Choosing moments to bound the energy of an 11-site piece of the triangular lattice in the Hubbard model

The sites, with one orbital each, lie on a triangular grid:

   1   2   3
 4   5   6   7   8
       9  10  11

The 20 nearest-neighbour bonds are 1–2–3, 4–5–6–7–8, 9–10–11, 1–4, 1–5, 2–5, 2–6, 3–6, 3–7, 5–9, 6–9, 6–10, 7–10, 7–11 and 8–11. The Hamiltonian is H = −Σ tᵢⱼhᵢⱼ + U Σ nᵢ↑nᵢ↓, where hᵢⱼ = Σσ (c†ᵢσ cⱼσ + h.c.) hops along a bond. The hopping tᵢⱼ is 1.5 on 1–2 and 10–11, and 1 on the other bonds, with U = 12.

E₀ is the lowest energy of this finite lattice model with six electrons. Which of nine families of constraints raise a lower bound on it most?

Bounds are rounded outwards (lower ones down, upper ones up), and in the table of candidates, shares between 1.5% and 2% are rounded down. Unless stated otherwise, gaps and percentages come from the printed numbers.

The one-electron levels are −4.19429, −2.82656, −1.16159, −1.12237, 0.14918, 0.31107, 1.28568, 1.30075, 1.64727, 2.27375 and 2.33712, so six free electrons close a shell below a gap of 0.03922, at a total of −16.36. With the interaction, the best determinant found, with Sᶻ = 1, gives E₀ ≤ −9.967, and a Lanczos vector of spin 1 over 27,225 determinants gives E₀ ≤ −12.557. Their difference, 2.590, serves as the correlation energy.

A ground state makes the matrix ⟨A†B⟩ positive semidefinite for A, B in any list of operators, and has ⟨A†(Σnᵢ − 6)⟩ = 0, so the least ⟨H⟩ under these conditions is a lower bound. The first list has 1, cᵢσ, nᵢ, nᵢ↑nᵢ↓, cᵢ↑cᵢ↓, the spins Sᵢ and their adjoints. Averaging over spin rotations and the symmetry (1↔11, 2↔10, 3↔9, 4↔8, 5↔7) leaves 217 unknown moments, and the bound is −16.365, which up to rounding is no better than dropping the interaction. No state has the optimal moments found. They make site 1 empty, single and double with probabilities p₀ = 0.232, p₁ = 0.768 and p₂ = 0.000, for which Cauchy–Schwarz limits √(⟨h₁₂⟩² + ⟨h₁₄⟩² + ⟨h₁₅⟩²) to √(8p₁)(√p₀ + √p₂) = 1.19, yet they have √(0.869² + 1.239² + 1.065²) = 1.85.

At site 1 the equations of motion are
  [c₁↑, H] = −1.5c₂↑ − c₄↑ − c₅↑ + 12n₁↓c₁↑,
  [n₁↓c₁↑, H] = 12n₁↓c₁↑ − 1.5(n₁↓c₂↑ − S⁻₁c₂↓ + c†₂↓c₁↑c₁↓) − (n₁↓c₄↑ − S⁻₁c₄↓ + c†₄↓c₁↑c₁↓) − (n₁↓c₅↑ − S⁻₁c₅↓ + c†₅↓c₁↑c₁↓).
They suggest some of these nine candidates, each taken together with adjoints, spin-rotated images and i ↔ j:
- Hubbard operators: nᵢ↓cᵢ↑ on the 11 sites
- bond hops: c†ᵢσ cⱼσ′ on the 20 bonds
- spin-dressed electrons: Sᶻᵢcⱼ↑ + S⁻ᵢcⱼ↓ on the 20 bonds
- pair-dressed holes: c†ⱼ↓cᵢ↑cᵢ↓ on the 20 bonds
- spin-dressed Hubbard operators: Sᶻᵢ(nⱼ↓ − ½)cⱼ↑ + S⁻ᵢ(nⱼ↑ − ½)cⱼ↓ on the 20 bonds
- distant charge dressings: nᵢcₖ↑ on the 21 pairs i, k two bonds apart
- distant pair dressings: c†ₖ↓cᵢ↑cᵢ↓ on the 21 pairs i, k two bonds apart
- two-site density matrices: ρ ⪰ 0 on the 20 bonds
- stationarity conditions: ⟨[H, A†B]⟩ = 0, true of any eigenstate, for A and B of the form cᵢ↑ or nᵢ↓cᵢ↑

Each round tries every candidate left. The table gives the share of the remaining gap that it closes, and the best is kept. A row ends when its family is kept, and too large means over 3500 moments. Nothing tried in round 5 reaches 2%, so we stop there. Figures for sets whose bounds aren't printed use unrounded values.

candidate | round 1 | round 2 | round 3 | round 4 | round 5
Hubbard operators | 51%
bond hops | 40% | 21% | 3% | 6%
spin-dressed electrons | 0% | 65%
pair-dressed holes | 31% | 11% | 10% | too large | too large
spin-dressed Hubbard operators | 0% | 45% | 25%
distant charge dressings | 0% | 12% | 6% | too large | too large
distant pair dressings | 1% | 7% | 3% | too large | too large
two-site density matrices | 5% | 3% | 3% | 1% | 1%
stationarity conditions | 0% | 12% | 2% | 1.8% | 1.6%

round | added | moments | largest block | seconds for the kept set | E₀ ≥ | gap/correlation energy
1 | Hubbard operators | 302 | 12 | 0.1 | −14.430 | 72%
2 | spin-dressed electrons | 993 | 32 | 1.3 | −13.215 | 25%
3 | spin-dressed Hubbard operators | 2138 | 52 | 6.3 | −13.052 | 19%
4 | bond hops | 2658 | 52 | 8.0 | −13.020 | 18%

The spin-dressed electrons work together with the Hubbard operators: they raise the bound by under 0.001 in round 1, but by 1.215 in round 2. Once the spin-dressed electrons are in, the gain from spin-dressed Hubbard operators falls from 0.836 to 0.163. Leaving one family out of the final set multiplies its gap by 3.6 (Hubbard operators), 2.2 (spin-dressed electrons), 1.38 (spin-dressed Hubbard operators) and 1.07 (bond hops).

Here are some uncertified moments of the optima found, beside the symmetry-averaged trial state's. Spin correlations are left out where the energy needn't fix them yet.

moment | round 1 | round 2 | round 4 | trial state
⟨n₁⟩ | 0.565 | 0.551 | 0.545 | 0.549
⟨n₂⟩ | 0.557 | 0.543 | 0.541 | 0.525
⟨n₃⟩ | 0.587 | 0.584 | 0.583 | 0.619
⟨n₄⟩ | 0.489 | 0.524 | 0.530 | 0.514
⟨n₅⟩ | 0.527 | 0.534 | 0.538 | 0.538
⟨n₁↑n₁↓⟩ | 0.005 | 0.010 | 0.011 | 0.013
⟨n₂↑n₂↓⟩ | 0.007 | 0.010 | 0.012 | 0.013
⟨n₃↑n₃↓⟩ | 0.003 | 0.004 | 0.005 | 0.006
⟨n₄↑n₄↓⟩ | 0.002 | 0.003 | 0.004 | 0.005
⟨n₅↑n₅↓⟩ | 0.007 | 0.012 | 0.014 | 0.015
⟨h₁₂⟩ | 0.816 | 0.763 | 0.775 | 0.767
⟨h₁₄⟩ | 0.891 | 0.856 | 0.835 | 0.825
⟨h₁₅⟩ | 0.791 | 0.755 | 0.753 | 0.777
⟨h₂₃⟩ | 0.791 | 0.698 | 0.682 | 0.631
⟨h₂₅⟩ | 0.590 | 0.661 | 0.675 | 0.703
⟨S₁·S₂⟩ | – | −0.093 | −0.087 | −0.081
⟨S₁·S₄⟩ | – | −0.093 | −0.091 | −0.112
⟨S₁·S₅⟩ | – | −0.123 | −0.122 | −0.126
⟨S₂·S₃⟩ | – | −0.042 | −0.043 | −0.053

The mean occupations per one-electron orbital, each rounded on its own, are:

level | round 1 | round 2 | round 4 | trial state
−4.19429 | 1.831 | 1.823 | 1.811 | 1.794
−2.82656 | 1.665 | 1.709 | 1.730 | 1.749
−1.16159 | 1.194 | 1.011 | 0.977 | 0.934
−1.12237 | 1.170 | 1.020 | 1.023 | 0.953
0.14918 | 0.130 | 0.110 | 0.113 | 0.113
0.31107 | 0.004 | 0.087 | 0.085 | 0.100
1.28568 | 0.003 | 0.052 | 0.048 | 0.066
1.30075 | 0.000 | 0.066 | 0.068 | 0.093
1.64727 | 0.002 | 0.042 | 0.050 | 0.068
2.27375 | 0.0001 | 0.042 | 0.049 | 0.063
2.33712 | 0.0005 | 0.037 | 0.044 | 0.067

With the multipliers checked in interval arithmetic, the families kept give −13.020 ≤ E₀ ≤ −12.557. For other values of U, here is the bracket with the first list and Hubbard operators, and the share of it that one more family closes.

U | −8 | −2 | 1 | 2 | 4 | 8 | 16
E₀ ≤ | −29.953 | −18.609 | −15.663 | −15.104 | −14.236 | −13.162 | −12.180
E₀ ≥ | −31.188 | −19.176 | −15.959 | −15.658 | −15.216 | −14.705 | −14.261
bond hops | 0.4% | 6% | 25% | 24% | 23% | 22% | 21%
spin-dressed electrons | 13% | 27% | 65% | 65% | 64% | 65% | 65%
pair-dressed holes | 16% | 12% | 29% | 25% | 20% | 15% | 9%
spin-dressed Hubbard operators | 10% | 7% | 30% | 31% | 35% | 41% | 48%
distant charge dressings | 15% | 28% | 30% | 25% | 20% | 15% | 10%
distant pair dressings | 12% | 18% | 30% | 24% | 16% | 10% | 5%
two-site density matrices | 4% | 2% | 2% | 3% | 4% | 4% | 3%
stationarity conditions | 3% | 1% | 3% | 6% | 9% | 11% | 12%